Spectral gap of a quantum graph with 14 vertices and 15 wires

The wires are AJ, BD, CE, CI, EF, EG, GI, HJ, HL, IM of length 1; AB, AK, BC, GH, JN of length 3. The Hamiltonian is −d²/dx², with ψ continuous and outgoing slopes that add up to zero at each vertex, so λ₁ = 0. Bound the gap λ₂. Then enclose the next levels.

Bounds are rounded outwards (lower ones down, upper ones up). Percentages and ratios come from the printed bounds.

Cutting AK, BD, EF, HL, IM or JN disconnects the graph, so rearrangement compares it only with an interval of the same length 25 (Nicaise): λ₂ ≥ π²/625 ≥ 0.0157.

From above, take ψ linear on each wire, with A = 4, B = −1, C = −5, D = −1, E = −5, F = −5, G = −4, H = 2, I = −5, J = 4, K = 6, L = 2, M = −5, N = 6.

wire | ℓ | ∫ψ′² | ∫ψ | ∫ψ²
AB | 3 | 25/3 | 9/2 | 13
AJ | 1 | 0 | 4 | 16
AK | 3 | 4/3 | 15 | 76
BC | 3 | 16/3 | −9 | 31
BD | 1 | 0 | −1 | 1
CE | 1 | 0 | −5 | 25
CI | 1 | 0 | −5 | 25
EF | 1 | 0 | −5 | 25
EG | 1 | 1 | −9/2 | 61/3
GH | 3 | 12 | −3 | 12
GI | 1 | 1 | −9/2 | 61/3
HJ | 1 | 4 | 3 | 28/3
HL | 1 | 0 | 2 | 4
IM | 1 | 0 | −5 | 25
JN | 3 | 4/3 | 15 | 76
all | 25 | 103/3 | 3/2 | 379

With its mean removed, λ₂ ≤ (103/3)/(379 − (3/2)²/25) = 10300/113673 ≤ 0.09062.

On all such functions, ∫ψ′² − 0.087∫ψ² has the diagonal (1.464, 1.464, 2.188, 0.971, 2.913, 0.971, 2.188, 2.188, 2.913, 2.188, 0.2463, 0.971, 0.971, 0.2463) and the off-diagonals −1.0145 for ℓ = 1 and −0.3768 for ℓ = 3. Of its pivots 1.46, 1.37, 2.08, 0.180, 2.32, 0.527, 1.37, 2.08, 0.317, −0.724, 0.766, 0.637, 0.305, 0.024, one is negative, so these functions' gap exceeds 0.087. The rest of a general ψ vanishes at the vertices, adds its energy without a cross term, and costs at least π²/9. By Cauchy–Schwarz, 1/λ₂ ≤ 1/0.087 + 9/π², so λ₂ ≥ 0.08060. Dividing the wires into equal elements, the same two arguments give:

length | nodes | lower | upper | width/upper | time
1 | 24 | 0.08596 | 0.08672 | 0.88% | 3 ms
1/2 | 49 | 0.08606 | 0.08626 | 0.23% | 5 ms
1/4 | 99 | 0.086091 | 0.086139 | 0.056% | 10 ms
1/8 | 199 | 0.086098 | 0.086110 | 0.014% | 40 ms

On a wire of length ℓ, a solution of energy k² is fixed by its end values, which allows an exact count. The number of levels below k² is Σ⌊kℓ/π⌋ plus the number of negative Gaussian pivots of the vertex matrix with diagonal Σ cot kℓ and off-diagonals −1/sin kℓ.

Here every kℓ is below π, so only the pivots count.

k | pivots, A to N | count
0.29342 | 4.96, 4.62, 7.08, 0.591, 7.86, 1.79, 4.63, 7.08, 0.861, −4.67, 1.98, 2.06, 0.921, 0.00021 | 1
0.29343 | 4.96, 4.62, 7.08, 0.591, 7.86, 1.79, 4.63, 7.08, 0.860, −4.68, 1.97, 2.06, 0.921, −3.7×10⁻⁵ | 2

The count alone gives 0.0860952 ≤ λ₂ ≤ 0.0861012, and its lower bound is 5.5 times the first one. The elements' best lower bound is sharper, so in all 0.086098 ≤ λ₂ ≤ 0.0861012.

The same count encloses the next levels, here beside Friedlander's lower bound (nπ/50)² and the levels ((n − 1)π/25)² of an interval, which are no bound in general.

n | Friedlander | interval | lower | upper
3 | 0.0355 | 0.0632 | 0.1639 | 0.1640
4 | 0.0631 | 0.142 | 0.2364 | 0.2365
5 | 0.0986 | 0.253 | 0.3703 | 0.3704
6 | 0.142 | 0.395 | 0.7638 | 0.7639
7 | 0.193 | 0.568 | 0.9126 | 0.9127
8 | 0.252 | 0.774 | 0.9451 | 0.9452
9 | 0.319 | 1.01 | 1.292 | 1.293
10 | 0.394 | 1.28 | 1.563 | 1.564
11 | 0.477 | 1.58 | 1.961 | 1.962
12 | 0.568 | 1.91 | 2.467 | 2.468